Certifying the spin gap of a C₁₄H₁₄ hydrocarbon with one hexagon in the Hubbard model

The molecule is C₁₄H₁₄, with the SMILES C=CC(C=C)=CC1=CC(=C)C(=C)C=C1. Its 14 carbons, numbered in that order, have one π orbital each, and the 14 bonds are 1–2–3–4–5, 6–7–8–9–10, 11–12, 13–14, 3–6, 7–14, 9–11 and 11–13. The Hamiltonian is H = −t Σ hᵢⱼ + U Σ nᵢ↑nᵢ↓, where hᵢⱼ = Σσ (c†ᵢσ cⱼσ + h.c.) hops along a bond. Here t = 1 and U = 2, so energies are in units of t.

For 14 π electrons in this finite lattice model, E(M) is the lowest energy with Sᶻ = M, that is, with total spin at least M. Is the ground state a singlet, and by what margin?

Bounds are rounded outwards (lower ones down, upper ones up). Gaps and percentages come from the rounded numbers.

The Hückel levels are ±2.288, ±1.969, ±1.446, ±1.204, ±1, ±0.540 and ±0.236, so 14 free electrons close a shell below a gap of 0.472. Atom by atom, the frontier orbitals are (0.28, 0.07, −0.26, 0.07, 0.28, −0.19, 0.22, 0.39, −0.12, −0.52, 0.09, 0.40, −0.25, −0.15) at −0.236 and (0.28, −0.07, −0.26, −0.07, 0.28, 0.19, 0.22, −0.39, −0.12, 0.52, −0.09, 0.40, −0.25, 0.15) at 0.236. Atoms 1, 3, 5, 7, 9, 12 and 13 form one sublattice, against seven in the other, so Lieb's theorem gives S = 0, but not the size of the gap.

Free electrons have −17.37 at M = 0 and −16.89 at M = 1. With the interaction, matrix-product states of bond dimension 200 give E(0) ≤ −11.583 and E(1) ≤ −11.286.

The trial states suggest Δ = E(1) − E(0) ≈ 0.297, but a positive lower bound on Δ needs a lower bound on E(1) above −11.583. We minimize ⟨H⟩ over moments for which ⟨A†B⟩ is a positive semidefinite matrix, and verify the dual solution in interval arithmetic. The sector enters as ⟨A†Z⟩ = 0 for Z = Σnᵢ − 14 and, for M = 1, the total Sᶻ − 1. Moments are averaged over particle–hole conjugation and the symmetry (1↔5, 2↔4). Rung 0 draws A and B from 1, cᵢσ, nᵢ, nᵢ↑nᵢ↓, cᵢ↑cᵢ↓ and the spins Sᵢ, and each later rung adds a family, all together with adjoints, spin-rotated images and i ↔ j.

rung | added | moments | seconds | E(0) ≥ | E(1) ≥ | Δ ≥ | Δ ≤
0 | – | 325 and 574 | 0.3 | −17.367 | −16.895 | −5.312 | 6.081
1 | nᵢ↓cᵢ↑ on the 14 atoms | 424 and 779 | 0.6 | −12.229 | −11.936 | −0.353 | 0.943
2 | Sᶻᵢcⱼ↑ + S⁻ᵢcⱼ↓ on the 14 bonds | 793 and 1565 | 3.3 | −11.875 | −11.589 | −0.006 | 0.589
3 | Sᶻᵢcₖ↑ + S⁻ᵢcₖ↓ on the 18 pairs i, k two bonds apart | 1649 and 3348 | 23 | −11.739 | −11.504 | 0.079 | 0.453
4 | c†ᵢσ cⱼσ′ and cᵢσ cⱼσ′ on the 14 bonds | 2092 and 4328 | 44 | −11.732 | −11.490 | 0.093 | 0.446

Rung 3 is the first to prove Δ > 0, and the last bracket is 119% as wide as the expected gap. So the ground state is a singlet, and these bounds put every other spin at least 0.093 higher. The differences of each rung's two lower bounds, 0.293, 0.286, 0.235 and 0.242 from rung 1 on, are only estimates. At rung 2, a rotation-invariant mixture with only ⟨S²⟩ ≥ 2 has 793 moments and gives E(1) ≥ −11.875, a loss of 0.286.

Some uncertified moments at rung 4, beside the symmetry-averaged trial states', are:

moment | M = 0, optimum | M = 0, trial | M = 1, optimum | M = 1, trial
⟨Sᶻ₁⟩ | 0.000 | 0.000 | 0.086 | 0.077
⟨Sᶻ₂⟩ | 0.000 | 0.000 | −0.012 | −0.024
⟨Sᶻ₃⟩ | 0.000 | 0.000 | 0.062 | 0.071
⟨Sᶻ₆⟩ | 0.000 | 0.000 | 0.043 | −0.009
⟨Sᶻ₇⟩ | 0.000 | 0.000 | 0.028 | 0.045
⟨Sᶻ₈⟩ | 0.000 | 0.000 | 0.137 | 0.135
⟨Sᶻ₉⟩ | 0.000 | 0.000 | −0.018 | −0.019
⟨Sᶻ₁₀⟩ | 0.000 | 0.000 | 0.297 | 0.344
⟨h₁₂⟩ | 1.594 | 1.626 | 1.537 | 1.589
⟨h₂₃⟩ | 0.853 | 0.815 | 0.905 | 0.858
⟨h₃₆⟩ | 1.297 | 1.351 | 1.167 | 1.229
⟨h₆₇⟩ | 0.943 | 0.890 | 1.026 | 1.010
⟨h₇₈⟩ | 1.221 | 1.279 | 1.019 | 0.971
⟨h₇,₁₄⟩ | 0.928 | 0.919 | 1.030 | 1.085
⟨h₈₉⟩ | 1.024 | 0.964 | 1.153 | 1.212
⟨h₉,₁₀⟩ | 1.301 | 1.359 | 1.095 | 1.024

For other values of U the first rungs give these lower bounds on Δ.

U | E(0) ≤ | E(1) ≤ | difference | rung 1 | rung 2
1 | −14.174 | −13.814 | 0.360 | 0.106 | 0.232
4 | −7.962 | −7.733 | 0.229 | −0.972 | −0.343
8 | −4.553 | −4.411 | 0.142 | −1.118 | −0.459
16 | −2.371 | −2.297 | 0.074 | −0.764 | −0.309